10 to 82 fermions held together by springs and a Gaussian core in two dimensions

N identical fermions move in the two-dimensional continuum at zero total momentum, with H = Σpᵢ²/2m + Σv(rᵢⱼ) over all pairs and v(r) = r² + 8 exp(−(r/0.5)²). Units are ħ = m = 1. They have four spin states. Bound the bottom E of the spectrum when these hold 3 + 3 + 2 + 2, 4 + 3 + 3 + 3, 9 + 9 + 9 + 8 or 21 + 21 + 20 + 20 particles.

Bounds are rounded outwards (lower ones down, upper ones up). Gaps come from the printed numbers.

Pairs. At zero total momentum H is the sum over pairs of ap² + v with a = 2/N (Hall–Post), so an even pair is above that operator's lowest even level, and an odd pair above its lowest odd one. Even pairs outnumber odd ones by at most Σ(column − row) over the Young diagram whose columns are the spin populations.
Stars. H is also half the sum, over each choice of a central particle, of the others moving independently around it in ap² + v with a = 1/(N − 1) (Lévy-Leblond). They must fill its levels by Pauli's rule. Let Fₙ be the sum of the lowest n states; labels such as 1p count the levels within a partial wave. A spin state with n particles then contributes [(N − n)Fₙ + nFₙ₋₁]/2.
Upper bounds come from determinants of oscillator orbitals, the lowest being exp(−r²/2s), filled in the order x, y, xx, xy, …. With Q quanta, their internal kinetic energy is (Q + (N − 1))/2s, and their potential energy is a sum of Talmi integrals Iₖ, the means of v in the densities r²ᵏ exp(−r²/2s). As v is convex in r², any tangent α + λr² lies below it, and that solvable problem bounds E from the same side (envelope theory).

N = 3 + 3 + 2 + 2. At a = 1/5 the even and odd levels are at least 2.135 and 2.374. The diagram gives 5, so at least 20 of the 45 pairs are odd, and E ≥ 25 × 2.135 + 20 × 2.374 ≥ 100.8. At a = 1/9 the lowest states are at or above 1.904 (1s) and 2.032 (1p ×2), so E ≥ 7 F₃ + 11 F₂ + 2 F₁ = 7 × 5.968 + 11 × 3.936 + 2 × 1.904 ≥ 88.8. The determinant has Q = 6 and ⟨H⟩ = 7.5/s + (87/4)I₀ + (33/2)I₁ + (27/4)I₂. At s = 0.412, I₀, I₁, … ≈ 2.6862, 2.0815, 2.5729, so ⟨H⟩ ≈ 18.20 + 110.14 and E ≤ 128.4. The tangent at r = 1.02 has α ≈ 0.6434 and λ ≈ 0.5014, so E ≥ 45α + 15√(20λ) ≥ 76.4.

N = 4 + 3 + 3 + 3. At a = 2/13 the even and odd levels are at least 2.026 and 2.207. The diagram gives 3, so on average at least 37.5 of the 78 pairs are odd, and E ≥ 40.5 × 2.026 + 37.5 × 2.207 ≥ 164.8. At a = 1/12 the lowest states are at or above 1.808 (1s), 1.903 (1p ×2) and 2.165 (1d ×2), so E ≥ 4.5 F₄ + 17 F₃ + 4.5 F₂ = 4.5 × 7.779 + 17 × 5.614 + 4.5 × 3.711 ≥ 147.1. The determinant has Q = 10 and ⟨H⟩ = 11/s + 33I₀ + (245/8)I₁ + (35/4)I₂ + (45/8)I₃. At s = 0.37, I₀, I₁, … ≈ 2.7602, 1.9902, 2.3488, 2.9925, so ⟨H⟩ ≈ 29.73 + 189.42 and E ≤ 219.2. The tangent at r = 1.02 has α ≈ 0.6434 and λ ≈ 0.5014, so E ≥ 78α + 22√(26λ) ≥ 129.6.

N = 9 + 9 + 9 + 8. At a = 2/35 the even and odd levels are at least 1.698 and 1.763. The diagram gives −85, so at least 340 of the 595 pairs are odd, and E ≥ 255 × 1.698 + 340 × 1.763 ≥ 1032. At a = 1/34 the lowest states are at or above 1.542 (1s), 1.576 (1p ×2), 1.673 (1d ×2), 1.827 (1f ×2) and 2.030 (1g ×2), so E ≥ 39 F₉ + 27 F₈ + 4 F₇ = 39 × 15.754 + 27 × 13.724 + 4 × 11.694 ≥ 1031. The determinant has Q = 65 and ⟨H⟩ = 49.5/s + ⟨V⟩. At s = 0.232, ⟨H⟩ ≈ 213.4 + 1445.7 and E ≤ 1660. The tangent at r = 1.01 has α ≈ 0.6869 and λ ≈ 0.4592, so E ≥ 595α + 99√(70λ) ≥ 969.

N = 21 + 21 + 20 + 20. At a = 1/41 the even and odd levels are at least 1.506 and 1.534. The diagram gives −679, so at least 2000 of the 3321 pairs are odd, and E ≥ 1321 × 1.506 + 2000 × 1.534 ≥ 5057. At a = 1/81 the lowest states are at or above 1.398 (1s), 1.412 (1p ×2), 1.453 (1d ×2), 1.521 (1f ×2), 1.614 (1g ×2), 1.728 (1h ×2), 1.862 (1i ×2), 1.936 (2s), 1.950 (2p ×2), 1.990 (2d ×2), 2.013 (1k ×2) and 2.056 (2f ×2), so E ≥ 61 F₂₁ + 83 F₂₀ + 20 F₁₉ = 61 × 36.476 + 83 × 34.420 + 20 × 32.407 ≥ 5730. The determinant has Q = 270 and ⟨H⟩ = 175.5/s + ⟨V⟩. At s = 0.155, ⟨H⟩ ≈ 1132.3 + 8119.1 and E ≤ 9252. The tangent at r = 1.01 has α ≈ 0.6869 and λ ≈ 0.4592, so E ≥ 3321α + 351√(164λ) ≥ 5327.

Summary. The first bound puts every pair in the even level. The gap is between the best lower bound and the upper one, relative to the trial state's kinetic energy.
N | no Pauli rule | parity | stars | envelope | upper bound | gap
3 + 3 + 2 + 2 | 96.0 | 100.8 | 88.8 | 76.4 | 128.4 | 152% (parity)
4 + 3 + 3 + 3 | 158.0 | 164.8 | 147.1 | 129.6 | 219.2 | 183% (parity)
9 + 9 + 9 + 8 | 1010 | 1032 | 1031 | 969 | 1660 | 294% (parity)
21 + 21 + 20 + 20 | 5001 | 5057 | 5730 | 5327 | 9252 | 311% (stars)